A nuclear rotor with two frozen quasiparticles at spin 13: bounds from sums of squares

A rigid core with rotational constants a_k = 2, 3, 5 carries a fixed angular momentum j = (11/2, 0, 11/2). Its energy is Σ a_k (S_k − j_k)², less the constant 211.75. On the 27 states of S = 13, with [S_x, S_y] = iS_z,
H = 2 S_x² + 3 S_y² + 5 S_z² − 22 S_x − 55 S_z.
Bound the lowest eigenvalue E.

Bounds are rounded outwards (lower ones down, upper ones up). Gaps and percentages come from the printed numbers, unless stated otherwise.

A coherent state along the unit vector n has ⟨S_x²⟩ = 162.5 n_x² + 6.5, so ⟨H⟩ = 325 n_x² + 487.5 n_y² + 812.5 n_z² − 286 n_x − 715 n_z + 65. At n = (√0.705151, 0, 0.543), E ≤ −94.669. At the unrounded minimum the curvatures of ⟨H⟩/S are 51.21 and 79.06, so harmonic fluctuations would lower its −94.6698 by (√79.06 − √51.21)²/4, to −95.4227 (uncertified). With m the projection on the unrounded best n, the states m = 12 and 11 lie 65.1 and 129 above m = 13, and |⟨13|H|11⟩| ≈ 10.0. Mixing m ≥ 11 gives E ≤ −95.4558, m ≥ 9 gives E ≤ −95.4787 and m ≥ 5 gives E ≤ −95.4798.

Berezin–Lieb. H is an integral over coherent-state projectors, which resolve the identity, of a function found by S_x → 14 n_x and S_x² → 14·14.5 n_x² − 7. So E is at least that function's minimum on the sphere. The function is 406 n_x² + 609 n_y² + 1015 n_z² − 308 n_x − 770 n_z − 70. Adding −229.39 (n² − 1) and completing squares, E ≥ −70 + 229.39 − 154²/176.61 − 385²/785.61 ≥ −163.570.

Real squares. Adding −1.05 times the Casimir S_x² + S_y² + S_z² = 182 gives H − 191.1 = 0.95 S_x² + 1.95 S_y² + 3.95 S_z² − 22 S_x − 55 S_z. Completing each square, E ≥ 191.1 − 11²/0.95 − 27.5²/3.95 ≥ −127.725. Equality would need the sharp values S_x ≈ 11.6, S_y = 0 and S_z ≈ 6.96, against ΔS_y ΔS_z ≥ |⟨S_x⟩|/2 ≈ 5.8.

Complex squares are positive too, and bring in the commutators:
A = 0.888 S_x + 0.38 iS_y − 9.705, A†A = 0.788544 S_x² + 0.1444 S_y² − 17.23608 S_x − 0.33744 S_z + 94.187025,
B = 3.888 S_z − 2.59 iS_y − 27.31, B†B = 6.7081 S_y² + 15.116544 S_z² − 10.06992 S_x − 212.36256 S_z + 745.8361.
With −1.112 times the Casimir,
H − 202.384 = 0.888 S_x² + 1.888 S_y² + 3.888 S_z² − 22 S_x − 55 S_z = A†A/0.888 + B†B/3.888 + r S_y² − 9.705²/0.888 − 27.31²/3.888,
where r = 1.888 − 0.38²/0.888 − 2.59²/3.888 ≈ 5.3×10⁻⁵ > 0. So E ≥ 202.384 − 9.705²/0.888 − 27.31²/3.888 ≥ −95.513.

Diagonalization gives E ≤ −95.479846, which is about 0.810 below the best coherent state's −94.6698. Gaps are shares of that 0.810. The ground state's unrounded moments give ⟨A†A/0.888⟩ ≈ 0.028, ⟨B†B/3.888⟩ ≈ 0.0044 and ⟨r S_y²⟩ ≈ 0.00043. The harmonic estimate is too high by 7.1%. The best sums of squares of polynomials of degree d in the spin give these bounds, beside the (uncertified) moments of their dual solutions. Each row has its own certificate, which isn't printed, so d = 1 can beat the rounded squares above.
d | operators | E ≥ | gap | ⟨S_x²⟩ | ⟨S_y²⟩ | ⟨S_z²⟩ | ⟨S_x⟩ | ⟨S_z⟩ | time
1 | 4 | −95.512280 | 4.0% | 120.83 | 8.20 | 52.97 | 10.92 | 7.02 | 20 ms
2 | 9 | −95.479848 | 0.00025% | 120.86 | 8.12 | 53.01 | 10.92 | 7.02 | 60 ms
exact | – | −95.479847 | – | 120.86 | 8.12 | 53.01 | 10.92 | 7.02 | –

For other spins, with the linear terms multiplied by S/13, the energy, that scale and each method's gap are below. The row S = 13 uses the figures above, and the others unrounded ones.
S | E ≤ | scale | Berezin–Lieb | real squares | d = 1 | d = 2
3 | 2.926 | 0.143 | 12023% | 5004% | 20% | ≤0.01%
13/2 | −12.525 | 0.379 | 9244% | 4206% | 8.2% | ≤0.01%
13 | −95.479 | 0.810 | 8406% | 3981% | 4.0% | 0.00025%
26 | −472.983 | 1.67 | 8038% | 3886% | 2.0% | ≤0.01%
52 | −2074.362 | 3.39 | 7865% | 3841% | 0.98% | ≤0.01%